Delsarte–Yudin and Cohn–Woo three-point bounds for 67 particles on the sphere S⁶ with the Riesz repulsion 1/r⁶

N = 67 classical particles lie on the unit sphere in ℝ⁷, and r is the chord between two. The energy E sums 1/r⁶ over all 2211 pairs, and E₀ is its minimum.

Bounds are rounded outwards (lower ones down, upper ones up). The percentages that pairs and triples leave or close come from the printed bounds.

With t = x·y = 1 − r²/2, a pair has f(t) = 1/(2 − 2t)³. The zonal polynomials of S⁶ are P₁ = t, P₂ = (7t² − 1)/6, P₃ = (3t³ − t)/2, P₄ = (33t⁴ − 18t² + 1)/16, P₅ = (143t⁵ − 110t³ + 15t)/48, P₆ = (143t⁶ − 143t⁴ + 33t² − 1)/32, … By the addition theorem, each structure factor S_k = 1 + (2/67) Σ_pairs P_k(t) is a sum of squares. For h = Σ c_k P_k,
E = 2244.5 c₀ − 33.5 h(1) + Σ_pairs (f − h) + 33.5 Σ_(k≥1) c_k S_k,
so E₀ ≥ 2244.5 c₀ − 33.5 h(1) if h ≤ f and c₁, c₂, … ≥ 0.

Where should h touch f? The uniform moments are ⟨t^j⟩ = 0, 1/7, 0, 1/21, 0, 5/231, … If S₁ to S_m vanished, a particle's 66 partners would have Σ t^j = 67⟨t^j⟩ − 1 = −1, 60/7, −1, 46/21, −1, 104/231, … up to j = m. Rule m, the Gauss or Radau quadrature for these sums, puts w partners at each root t of a polynomial. As f's derivatives are nonnegative, its Hermite interpolant there is an h ≤ f. Each has c_k ≥ 0, and proves E₀ ≥ 33.5 Σ w f. The last column is the rule's own 1 + Σ w P_(m+1)(t), which no real configuration can make negative. All entries are calculated from the unrounded t and w.
m | polynomial | t (w) | f(t) | lower bound | S_(m+1)
1 | 66t + 1 | −0.015 (66) | 0.1195 | 264 | −10
2 | (t + 1)(455t − 53) | −1 (7.78), 0.116 (58.22) | 0.01563, 0.1812 | 357 | −10
3 | 413t² + 42t − 53 | −0.413 (29.74), 0.311 (36.26) | 0.04434, 0.3821 | 508.2 | −2.0
4 | (t + 1)(477t² − 22t − 53) | −1 (1.37), −0.311 (33.98), 0.357 (30.64) | 0.01563, 0.05547, 0.4706 | 546.9 | −0.88
5 | 96t³ + 63t² − 18t − 7 | −0.777 (4.14), −0.252 (33.35), 0.373 (28.51) | 0.02228, 0.06370, 0.5060 | 557.4 | 2.4
At m = 6, the rule has a root outside (−1, 1). Rule 5 has S₇ = 2.2, S₈ = −0.25, S₉ = 0.52, S₁₀ = 1.4, S₁₁ = 1.1. Imposing S_k ≥ 0 up to k = 20 gives 557.6.

For an explicit h of degree 5, round the nodes to −0.8, −0.8, −0.3, −0.3, 0.4, 0.4 (doubled where h is tangent). Calculated unrounded and shown to 4 decimals, f's divided differences are
order 0: 0.0214, 0.0214, 0.0569, 0.0569, 0.5787, 0.5787
order 1: 0.0357, 0.0709, 0.1313, 0.7454, 2.8935
order 2: 0.0704, 0.1207, 0.8773, 3.0687
order 3: 0.1007, 0.6305, 3.1305
order 4: 0.4415, 2.0833
order 5: 1.3682
h = 0.0214 + 0.0357(t + 0.8) + 0.0704(t + 0.8)² + 0.1007(t + 0.8)²(t + 0.3) + 0.4415(t + 0.8)²(t + 0.3)² + 1.3682(t + 0.8)²(t + 0.3)²(t − 0.4)
= 0.1083 + 0.2841t + 0.8054t² + 2.1802t³ + 2.9042t⁴ + 1.3682t⁵
= 0.3617 + 1.2181 P₁ + 2.0481 P₂ + 2.1551 P₃ + 1.4081 P₄ + 0.4592 P₅.
Here f − h = (t + 0.8)²(t + 0.3)²(t − 0.4)² f⁽⁶⁾(ξ)/720 ≥ 0, h(1) = 7.65 and E₀ ≥ 555.

Could real particles follow rule 5? Call its shells A, B, C. The polynomials ℓ_a = Σ ℓ_ak P_k that are 1 on shell a and 0 on the others are 0.0812 − 0.1998 P₁ + 1.4211 P₂, 0.447 − 1.2335 P₁ − 2.6153 P₂, 0.4717 + 1.4333 P₁ + 1.1942 P₂. Sums of their products would be uniform averages, so a pair in shell c, at t, would carry 67 Σ ℓ_ak ℓ_bk P_k(t)/n_k − ℓ_a(1)δ_bc − ℓ_b(1)δ_ac triangles with the other sides a and b, where n_k = 1, 7, 27 counts harmonics. The table uses the unrounded t and ℓ, and takes each triangle on one of its sides.
ab on c | Gram determinant | count
AA on A | −1.748 | 0.233
AB on A | −0.574 | −0.954
AC on A | 0.104 | 3.86
BB on A | 0.171 | 11.197
BC on A | 0.34 | 23.11
CC on A | −0.097 | 1.537
BB on B | 0.778 | 14.952
BC on B | 0.782 | 16.012
CC on B | 0.589 | 9.628
CC on C | 0.687 | 16.02
The count is negative for AB on A. The count is positive, although a negative determinant forbids the triangle, for AA on A and CC on A.

For three distinct particles x, y, z let u = x·y, v = x·z, p = y·z − uv and q = (1 − u²)(1 − v²). The zonal polynomials of the azimuths about x become Q₀ = 1, Q₁ = p, Q₂ = (6p² − q)/5, Q₃ = (8p³ − 3pq)/5, Q₄ = (80p⁴ − 48p²q + 3q²)/35, Q₅ = (24p⁵ − 20p³q + 3pq²)/7, … Averaged over triples, M_k[i, j] = 65⟨u^i v^j Q_k⟩ + ⟨u^(i+j) (1 − u²)^k⟩ is positive semidefinite, by the same addition theorem, and the Gram determinant requires q ≥ p². A semidefinite program adds this up to total degree D, and interval arithmetic verifies its bound.
D | moments | nearest shells t (w) with w > 0.06, uncertified | lower bound | seconds
10 | 66 | …, −0.82 (1.5), −0.5 (8.2), −0.21 (28.1), 0.38 (27.7), 0.56 (0.1) | 560.4 | 0.7
12 | 101 | …, −0.52 (8.6), −0.21 (26.7), 0.05 (2.3), 0.38 (26.9), 0.56 (0.1) | 562.6 | 1.9
14 | 146 | …, −0.58 (4.2), −0.4 (10.2), −0.16 (22.9), 0.22 (1.8), 0.39 (25.8) | 563.3 | 14
16 | 203 | …, −0.5 (7.8), −0.26 (17.7), −0.08 (11.9), 0.34 (5.9), 0.39 (20.6) | 564.78 | 20

The best of 1000 numerical descents has, numerically, 67 inequivalent sites, with t from −0.999 to 0.522. Its verified energy gives 564.78 ≤ E₀ ≤ 573.65. Pairs alone leave 2.8% of the upper bound. Triples close 17.4% of that at D = 10, 31.2% at D = 12, 35.5% at D = 14 and 44.7% at D = 16, leaving 1.5%.

At D = 12 the gain over pairs (uncertified) falls to 68% without M₀, 36% without M₁, 54% without M₂ and 79% without M₃. It stays above 95% without any one of q ≥ p², M₄ and M₅. These tests don't cover the other constraints. At D = 16, S₁ to S₉ are 0, 0.0016, 0, 0.0014, 0.17, 2.5, 1.3, 0.81, 0.27 in the relaxed optimum (where 0 means under 10⁻⁴) and 2.3×10⁻⁵, 0.00061, 0.0019, 0.0078, 0.059, 3.2, 0.15, 1.4, 0.11 in the trial. On the trial, the certificate's slack comes from penalized triangles (49%), M₄ (19%), M₃ (16%), M₂ (6%) and smaller terms (10%). No pair's slack can exceed the gap, so interval bounds on it show that a ground state has every r ≥ 0.54.